21 free fermions in a dodecomino

· · A · ·
· · B · ·
· C D E F
G H I J ·
K · · L ·

A to L are unit squares. Spinless fermions fill the lowest 21 levels λₙ of the continuum −∇² in their union, which has hard walls. Bound each level and the total energy. How evenly do they spread?

Bounds are rounded outwards (lower ones down, upper ones up). Gaps and percentages come from the printed bounds.

With area 12, the Li–Yau bound on the sum is 2π×21²/12 ≥ 230.9. Cutting the region into rectangles, and freeing each side that isn't entirely wall, lowers every level. A rectangle's levels are π² times the sum of (half-waves/length)² along x and y:

piece | size | hard on | levels/π²
AB | 1×2 | left, right, top | 1 + (1/4)² = 17/16; 1 + (3/4)² = 25/16; too high: 1 + (5/4)² = 41/16
CDHI | 2×2 | bottom | 0 + (1/4)² = 1/16; (1/2)² + (1/4)² = 5/16; 0 + (3/4)² = 9/16; (1/2)² + (3/4)² = 13/16; 1 + (1/4)² = 17/16; 0 + (5/4)² = 25/16; 1 + (3/4)² = 25/16; (1/2)² + (5/4)² = 29/16; (3/2)² + (1/4)² = 37/16; too high: 1 + (5/4)² = 41/16
EF | 2×1 | right, top | (1/4)² + (1/2)² = 5/16; (3/4)² + (1/2)² = 13/16; (5/4)² + (1/2)² = 29/16; (1/4)² + (3/2)² = 37/16; too high: (3/4)² + (3/2)² = 45/16
GK | 1×2 | left, bottom, top | (1/2)² + (1/2)² = 1/2; (1/2)² + 1 = 5/4; too high: (1/2)² + (3/2)² = 5/2
JL | 1×2 | right, bottom | (1/2)² + (1/4)² = 5/16; (1/2)² + (3/4)² = 13/16; (1/2)² + (5/4)² = 29/16; (3/2)² + (1/4)² = 37/16; too high: (3/2)² + (3/4)² = 45/16

Hard partitions raise every level:

piece | size | levels/π²
AB, GK | 1×2 | 1 + (1/2)² = 5/4; 1 + 1 = 2; 1 + (3/2)² = 13/4; too high: 2² + (1/2)² = 17/4
CDEHIJ | 3×2 | (1/3)² + (1/2)² = 13/36; (2/3)² + (1/2)² = 25/36; (1/3)² + 1 = 10/9; 1 + (1/2)² = 5/4; (2/3)² + 1 = 13/9; 1 + 1 = 2; (4/3)² + (1/2)² = 73/36; (1/3)² + (3/2)² = 85/36; (2/3)² + (3/2)² = 97/36; (4/3)² + 1 = 25/9; (5/3)² + (1/2)² = 109/36; 1 + (3/2)² = 13/4; (5/3)² + 1 = 34/9; too high: (4/3)² + (3/2)² = 145/36
F, L | 1×1 | 1 + 1 = 2; too high: 1 + 2² = 5

Crouzeix–Raviart levels μₙ on triangles of diameter at most h give 1/λₙ ≤ 1/μₙ + (0.1893h)² (Liu). This proves λ₂₃ ≥ 34.9, which lets the Lehmann–Goerisch method turn 22 piecewise polynomial Ritz functions into lower bounds. Level by level, there are four lower bounds and two upper ones:

n | ≥ cut | ≥ enclosing 5×5 box | ≥ Liu | ≥ Lehmann | ≤ Ritz | ≤ partitioned
1 | 0.61 | 0.78 | 3.08 | 3.10234 | 3.10236 | 3.57
2 | 3.08 | 1.97 | 5.97 | 6.01787 | 6.01789 | 6.86
3 | 3.08 | 1.97 | 8.30 | 8.39144 | 8.39148 | 10.97
4 | 3.08 | 3.15 | 9.41 | 9.51022 | 9.51026 | 12.34
5 | 4.93 | 3.94 | 10.71 | 10.80346 | 10.80350 | 12.34
6 | 5.55 | 3.94 | 11.40 | 11.48789 | 11.48792 | 12.34
7 | 8.01 | 5.13 | 12.19 | 12.26371 | 12.26373 | 14.26
8 | 8.01 | 5.13 | 14.16 | 14.27528 | 14.27531 | 19.74
9 | 8.01 | 6.71 | 14.74 | 14.83936 | 14.83938 | 19.74
10 | 10.48 | 6.71 | 16.45 | 16.56999 | 16.57002 | 19.74
11 | 10.48 | 7.10 | 17.11 | 17.23908 | 17.23911 | 19.74
12 | 12.33 | 7.89 | 19.46 | 19.65106 | 19.65110 | 19.74
13 | 15.42 | 7.89 | 19.60 | 19.73920 | 19.73921 | 20.02
14 | 15.42 | 9.86 | 21.32 | 21.55761 | 21.55768 | 23.31
15 | 15.42 | 9.86 | 23.28 | 23.54818 | 23.54833 | 26.60
16 | 17.88 | 10.26 | 24.18 | 24.44955 | 24.44972 | 27.42
17 | 17.88 | 10.26 | 26.08 | 26.40117 | 26.40141 | 29.89
18 | 17.88 | 11.44 | 27.34 | 27.71636 | 27.71670 | 32.08
19 | 22.82 | 11.44 | 29.00 | 29.35219 | 29.35279 | 32.08
20 | 22.82 | 12.63 | 29.85 | 30.24184 | 30.24301 | 32.08
21 | 22.82 | 13.42 | 30.90 | 31.36395 | 31.36555 | 37.29

Below, bracketing sums the cut and partitioned columns, and the finer Liu row and the last row sum theirs. The other rows are separate runs. Rows with a polynomial degree use Lehmann–Goerisch and Ritz, on meshes that are plain or graded towards the re-entrant corners. Liu's totals are compared with the last upper bound.

method | size | total ≥ | total ≤ | gap/upper | time
bracketing | 5 and 5 pieces | 246 | 433 | 43% | –
Liu, h = 0.35 | 532 edges | 329.6 | – | 13% | 50 ms
Liu, h = 0.088 | 9040 edges | 374.5 | – | 1.1% | 1.2 s
degree 2 | 149 functions | no bound, as Ritz value 22 is 36.31 | 398.8 | – | 8 ms
degree 3 | 367 functions | 370.3 | 380.0 | 2.6% | 30 ms
degree 3, graded | 979 functions | 376.0 | 379.1 | 0.82% | 70 ms
degree 5, graded | 4571 functions | 378.5217 | 378.5265 | 0.0013% | 0.3 s

A uniform gas would have 1.75 particles per unit area. The trial determinant has these densities, uncertified:

   ·    · 1.27    ·    ·
   ·    · 1.58    ·    ·
   · 1.74 2.45 2.00 1.24
1.88 2.11 2.10 2.01    ·
1.42    ·    · 1.20    ·